Casimir inequalities for a spin-(½, ½, 1) Heisenberg strip with three sites, one triangle and one hexagon per cell

Each cell n ∈ ℤ has spins aₙ, bₙ and cₙ of lengths ½, ½ and 1 (ħ = 1), and

H = Σₙ [−2 (aₙ·bₙ + aₙ·aₙ₊₁ + cₙ·aₙ₊₂) + aₙ·bₙ₊₁ + bₙ·cₙ₊₁].

Bound the ground-state energy per cell, e, in exact rationals by adding angular momenta.

Bounds and percentage ranges are rounded outwards (lower ends down, upper ends up), but a fraction's decimal after ≈ is rounded to the nearest. The gap and percentages come from the printed bounds.

Averaged over n, let x = ⟨aₙ·bₙ⟩, y = ⟨aₙ·aₙ₊₁⟩, z = ⟨aₙ·bₙ₊₁⟩, u = ⟨bₙ·cₙ₊₁⟩ and v = ⟨cₙ·aₙ₊₂⟩, so that e = −2x − 2y + z + u − 2v. A block here is two groups of spins, with one coupling inside each and one between them. The pairs in a group of total length A add up to [A(A + 1) − Σs(s + 1)]/2, and groups of lengths A ≥ B have a scalar product in [−B(A + 1), AB]. A block's lowest level is a linear inequality on the means, and a linear program combines these.

Single bonds give x ≤ 1/4, y ≤ 1/4, z ≥ −3/4, u ≥ −1 and v ≤ 1/2, so e ≥ −1/2 − 1/2 − 3/4 − 1 − 1 = −15/4 = −3.75.

Blocks of three spins:
- With a₁ + b₂ of length 0 or 1, −2 a₂·(a₁ + b₂) + a₁·b₂ is at least 0 − 3/4 = −3/4 or −1 + 1/4 = −3/4, so −2x − 2y + z ≥ −3/4 (the last optimum had −7/4).
Then e = (−2x − 2y + z) + u − 2v ≥ −3/4 − 1 − 1 = −11/4 = −2.75. An optimal point is x = 1/4, y = 0, z = −1/4, u = −1, v = 1/2. Such blocks of four, five or six gain nothing in x, y, z, u and v alone.

All two-group blocks of up to six among nine consecutive spins (ordered a₁, b₁, c₁, a₂, …), with 24 unknowns, stay at −11/4.

From above, take products of blocks in which two groups at full length are coupled to their least total spin. The projection theorem gives the moments, and a bond between blocks has their product. Periods of 1, 2 and 3 cells were searched.
- Single spins, repeated every cell: point a₁, c₁ up and b₁ down. Then x = −1/4, y = 1/4, z = −1/4, u = −1/2 and v = 1/2, so e ≤ −7/4 = −1.75.
- Pairs, repeated every cell: couple c₂ with b₁ to total spin ½, pointing up, so that ⟨b₁·c₂⟩ = −1, ⟨cᶻ₂⟩ = 2/3 and ⟨bᶻ₁⟩ = −1/6; point a₁ up. Then x = −1/12, y = 1/4, z = −1/12, u = −1 and v = 1/3, so e ≤ −25/12 ≈ −2.0833.
- Up to five spins, repeated every three cells: couple a₁ + c₃ (spin 3/2) with b₂ to total spin 1, pointing up, so that ⟨a₁·b₂⟩ = −5/12, ⟨b₂·c₃⟩ = −5/6, ⟨aᶻ₁⟩ = 5/12, ⟨cᶻ₃⟩ = 5/6 and ⟨bᶻ₂⟩ = −1/4; couple c₂ with b₁ to total spin ½, pointing up, so that ⟨b₁·c₂⟩ = −1, ⟨cᶻ₂⟩ = 2/3 and ⟨bᶻ₁⟩ = −1/6; couple a₂ + c₄ + a₆ (spin 2) with b₃ to total spin 3/2, pointing up, so that, for example, ⟨b₃·c₄⟩ = −3/4, ⟨a₂·b₃⟩ = −3/8, ⟨cᶻ₄⟩ = 9/10, ⟨aᶻ₂⟩ = 9/20 and ⟨bᶻ₃⟩ = −3/10. Then x = (−5/72 − 9/80 − 27/200)/3 = −1141/10800, y = (2×3/16 + 81/400)/3 = 77/400, z = (−5/12 − 3/8 − 3/40)/3 = −13/45, u = (−1 − 5/6 − 3/4)/3 = −31/36 and v = (1/2 + 5/18 + 3/8)/3 = 83/216, so e ≤ −1883/900 ≈ −2.0922.

Numerically, weighted clusters of 11 spins certify e ≥ −2.614 (1 s for the best cluster tried), and a matrix-product state of bond dimension 32 certifies e ≤ −2.441 (2 s). The gap between the rational bounds −11/4 and −1883/900 is 0.658, about 27% of |e| ≈ 2.441. By the numerical bounds, the rational lower bound's own error is 20 to 47% of that gap.

The matrix-product state has x = 0.1982, y = 0.1295, z = 0.0223, u = −0.8729 and v = 0.4676 (uncertified). Its excess over −11/4, which includes its own error, is the sum of each inequality's slack times its multiplier:

inequality | slack | multiplier | product
−2x − 2y + z ≥ −3/4 | 0.1169 | 1 | 0.1169
u ≥ −1 | 0.1271 | 1 | 0.1271
v ≤ 1/2 | 0.0324 | 2 | 0.0648

These products, from the rounded means, add up to 0.3088.

With coupling J on the x, y and v bonds, e = Jx + Jy + z + u + Jv. Other blocks then matter too:
- b₂·(a₁ + c₃) ≥ −½×(3/2 + 1), so z + u ≥ −5/4.

J | optimal x, y, z, u, v | e ≥
−4 to −2 | 1/4, 1/4, 1/4, −1, 1/2 | −3/4 + J
−2 to 0 | 1/4, 0, −1/4, −1, 1/2 | −5/4 + (3/4)J